The mean repulsion in the lowest S level of four bosons on a centre of charge 6, from bounds on energies

Four identical spinless bosons of unit mass and charge −1 move around a fixed charge Z = 6. In the continuum and in atomic units, H = Σᵢ(pᵢ²/2 − 6/rᵢ) + Σᵢ<ⱼ 1/rᵢⱼ. The sector S has L = 0 and even parity, with multiplets at E₁ ≤ E₂ ≤ …. Enclose the mean of A = Σᵢ<ⱼ 1/rᵢⱼ in the exact state at E₁.

Bounds are rounded outwards (lower ones down, upper ones up), with the last percentage rounded down. Widths and that percentage come from the printed numbers.

Let E(s) be the lowest S level of H + sA. Using the exact state as a trial function for it gives E(s) ≤ E₁ + s⟨A⟩. So an upper bound on E₁ and a lower bound on E(s) confine ⟨A⟩, from below if s > 0 and from above if s < 0. With 320 Gaussians exp(−Σ aᵢⱼ rᵢ·rⱼ), projected on S, E₁ ≤ −51.7726240. That state has ⟨A⟩ = 17.956, which isn't a bound. A separate calculation gives E₁ ≥ −51.773 and E₂ ≥ −44.848.

The free step is s = −1, where the sector begins with 1s⁴ at −72. It gives ⟨A⟩ ≤ 20.228. For comparison, unscreened orbitals (1s⁴) have, in Slater integrals, 6F⁰(1s,1s) = (15/4)Z ≈ 3.7500Z = 22.500.

Smaller steps need Temple's inequality, and so a lower bound ρ on the second level of H + sA. For s > 0, A ≥ 0 lets ρ stay at −44.848. For s < 0, H + sA = (1 − |s|)H + |s|(H − A), so ρ = −44.848(1 − |s|) − 72|s| will do. We reoptimize the Gaussians for each s, and use the form of the inequality that weights the residual by inverse kinetic energy, in ball arithmetic. The sixth column is the width of E(s)'s enclosure divided by the size of s.
s | ρ | E(s) ≤ | E(s) ≥ | ⟨A⟩ | width per step | seconds
−0.2 | −50.279 | −55.4547341 | −55.4547773 | ≤ 18.411 | 2.2×10⁻⁴ | 160
−0.05 | −46.206 | −52.6760920 | −52.6761348 | ≤ 18.071 | 8.6×10⁻⁴ | 160
−0.02 | −45.392 | −52.1326452 | −52.1326880 | ≤ 18.0032 | 0.0021 | 160
0.02 | −44.848 | −51.4144253 | −51.4144701 | ≥ 17.9076 | 0.0022 | 160
0.05 | −44.848 | −50.8805454 | −50.8805995 | ≥ 17.840 | 0.0011 | 160
0.2 | −44.848 | −48.2727856 | −48.2728964 | ≥ 17.498 | 5.5×10⁻⁴ | 170

The best steps are 0.02 and −0.02, so 17.9076 ≤ ⟨A⟩ ≤ 18.0032, a width of 0.53% of 17.956. At s = 0 the same inequality gives E₁ ≥ −51.7726674, a width of only 4.3×10⁻⁵. The upper bounds at s = 0 and ±0.2 bend as −2.3s², so a step costs about 2.3|s| + 4.3×10⁻⁵/|s|. That is least at |s| = 0.0043, where the two sides add up to 0.040, against the actual 0.096.

With −51.7726674 ≤ E₁ ≤ −51.7726240, the virial theorem 2E₁ = ⟨A⟩ − 6⟨Σ1/rᵢ⟩ puts ⟨Σ1/rᵢ⟩ in [20.242, 20.259], against 24.00 without repulsion. By Jensen's inequality the mean distance between two bosons is at least 6/18.0032 ≥ 0.333, and the trial state's is 0.461. The unscreened 22.500 is at least 24% too high.